How much do the electrons of Pt³²⁺ repel?

Pt³²⁺ (palladium-like platinum) has 46 electrons and a fixed nucleus, with H = Σᵢ(−½∇ᵢ² − 78/rᵢ) + W (continuum, nonrelativistic, atomic units), where W sums 1/rᵢⱼ over 1035 pairs. Bound ⟨W⟩ and ⟨Σ1/rᵢ⟩ in an exact ground state, of energy E.

Bounds are rounded outwards (lower ones down, upper ones up). The gap and percentages come from the printed numbers.

The Hartree–Fock determinant [Kr] 4d¹⁰ ¹S gives E ≤ −16806. So for any number t, a lower bound L on H + tW gives, in the ground state, t⟨W⟩ ≥ L − E ≥ L + 16806. Smearing the 46 electrons to Gaussians of width s lowers their repulsion, and their difference from a screening charge (charges q shaped like exp(−r²/a²)) has a positive Coulomb energy. Dropping that square gives Onsager's inequality W ≥ Σᵢu(rᵢ) − D, with u(r) = maxₛ[Σq erf(r/√(a² + s²))/r − 1/(√(2π)s)] and D = ΣΣqq′/√(π(a² + a′²)). That leaves independent electrons, whose lowest levels we add up. At t = 0, (q, a) = (1.6, 0.018), (5.6, 0.052), (15.9, 0.13), (22.9, 0.35) gives D ≤ 4418.27 (the unrounded sum of self-energies near 56.7, 241, 776, 598 and cross terms near 184, 219, 118, 718, 409, 1100). At a few radii, with one term for each Gaussian and the smeared electron's self-energy last, adding the terms as rounded:

r | best s | u(r) | screened charge 78 − ru
0.01 | 0.013 | 76 + 117 + 137 + 74 − 31 = 373 | 74.3
0.02 | 0.015 | 62 + 112 + 136 + 74 − 27 = 357 | 70.9
0.05 | 0.024 | 31.4 + 87.7 + 129.5 + 73.2 − 16.6 = 305.2 | 62.7
0.1 | 0.039 | 16.0 + 54.3 + 111.7 + 71.4 − 10.2 = 243.2 | 53.7
0.2 | 0.067 | 8.0 + 28.0 + 75.3 + 65.6 − 6.0 = 170.9 | 43.8
0.5 | 0.16 | 3.20 + 11.20 + 31.78 + 42.77 − 2.49 = 86.46 | 34.8
1 | 0.40 | 1.60 + 5.60 + 15.89 + 22.72 − 1.00 = 44.81 | 33.2

Lower bounds on the filled levels of −½∇² − 78/r + u are 1s² −2685.09, 2s² −489.63, 2p⁶ −473.74, 3s² −150.64, 3p⁶ −143.01, 3d¹⁰ −128.46, 4s² −63.18, 4p⁶ −59.78, 4d¹⁰ −53.50, so E ≥ −12655.86 − 4418.27 ≥ −17075. That gap, 269 or 1.6% of the upper bound's size, gets divided by t, so t can't be small, while a large t distorts the atom.

The ground state's kinetic energy is |E| (virial theorem), so rescaling it gives the sharper 2|E| − t⟨W⟩ ≤ 2√(|E||L|). As |E| − √(|E||L|) grows with |E| here, 16806 may stand for |E|. The table shows both versions.

t | L | ⟨W⟩, plain | ⟨W⟩, rescaled
−1 | −21675 | ≤ 4869 | ≤ 4560
−0.95 | −21419 | ≤ 4856 | ≤ 4562
−0.7 | −20178 | ≤ 4818 | ≤ 4598
−0.5 | −19235 | ≤ 4858 | ≤ 4695
−0.3 | −18337 | ≤ 5104 | ≤ 4993
−0.15 | −17693 | ≤ 5914 | ≤ 5838
0.15 | −16483 | ≥ 2153 | ≥ 2163
0.3 | −15920 | ≥ 2953 | ≥ 2993
0.5 | −15213 | ≥ 3186 | ≥ 3265
0.7 | −14561 | ≥ 3207 | ≥ 3322
1 | −13729 | ≥ 3077 | ≥ 3232
1.5 | −12701 | ≥ 2736 | ≥ 2927

At t = −1, the repulsion is gone, and L = −78²(2/2 + 8/8 + 18/18 + 18/32). Hence ⟨W⟩ ≤ 2(16806 − √(16806 × 21675))/(−1) ≤ 4560.

At t = 0.7, with u and D multiplied by 1.7, (q, a) = (1.9, 0.02), (6.9, 0.061), (17.9, 0.18), (18.7, 0.6) gives 1.7D ≤ 5801.78 (the unrounded sum of self-energies near 122, 529, 1207, 395 and cross terms near 392, 360, 114, 1247, 410, 1025) and, per electron, the lower bounds 1s² −2514.18, 2s² −365.73, 2p⁶ −342.22, 3s² −67.53, 3p⁶ −57.73, 3d¹⁰ −39.14, 4s² −9.66, 4p⁶ −6.52, 4d¹⁰ −1.48, so H + tW ≥ −8759.22 − 5801.78 ≥ −14561. Hence ⟨W⟩ ≥ 2(16806 − √(16806 × 14561))/0.7 ≥ 3322.

So 3322 ≤ ⟨W⟩ ≤ 4560, around the determinant's 4235. The width is 29% of that value and 4.6 times the energy gap, and rescaling removed 23% of the plain interval. The virial theorem also gives 78⟨Σ1/rᵢ⟩ = ⟨W⟩ + 2|E|, so ⟨Σ1/rᵢ⟩ is between (3322 + 33612)/78 ≥ 473 and (4560 + 34150)/78 ≤ 497. The determinant has 2 × 77.5 + 2 × 18.2 + 6 × 18.2 + 2 × 7.1 + 6 × 7.1 + 10 × 7.0 + 2 × 3.4 + 6 × 3.3 + 10 × 3.2 ≈ 486, subshell by subshell. The ratio of repulsion to nuclear attraction, ⟨W⟩/(⟨W⟩ + 2|E|), lies between 0.088 and 0.120.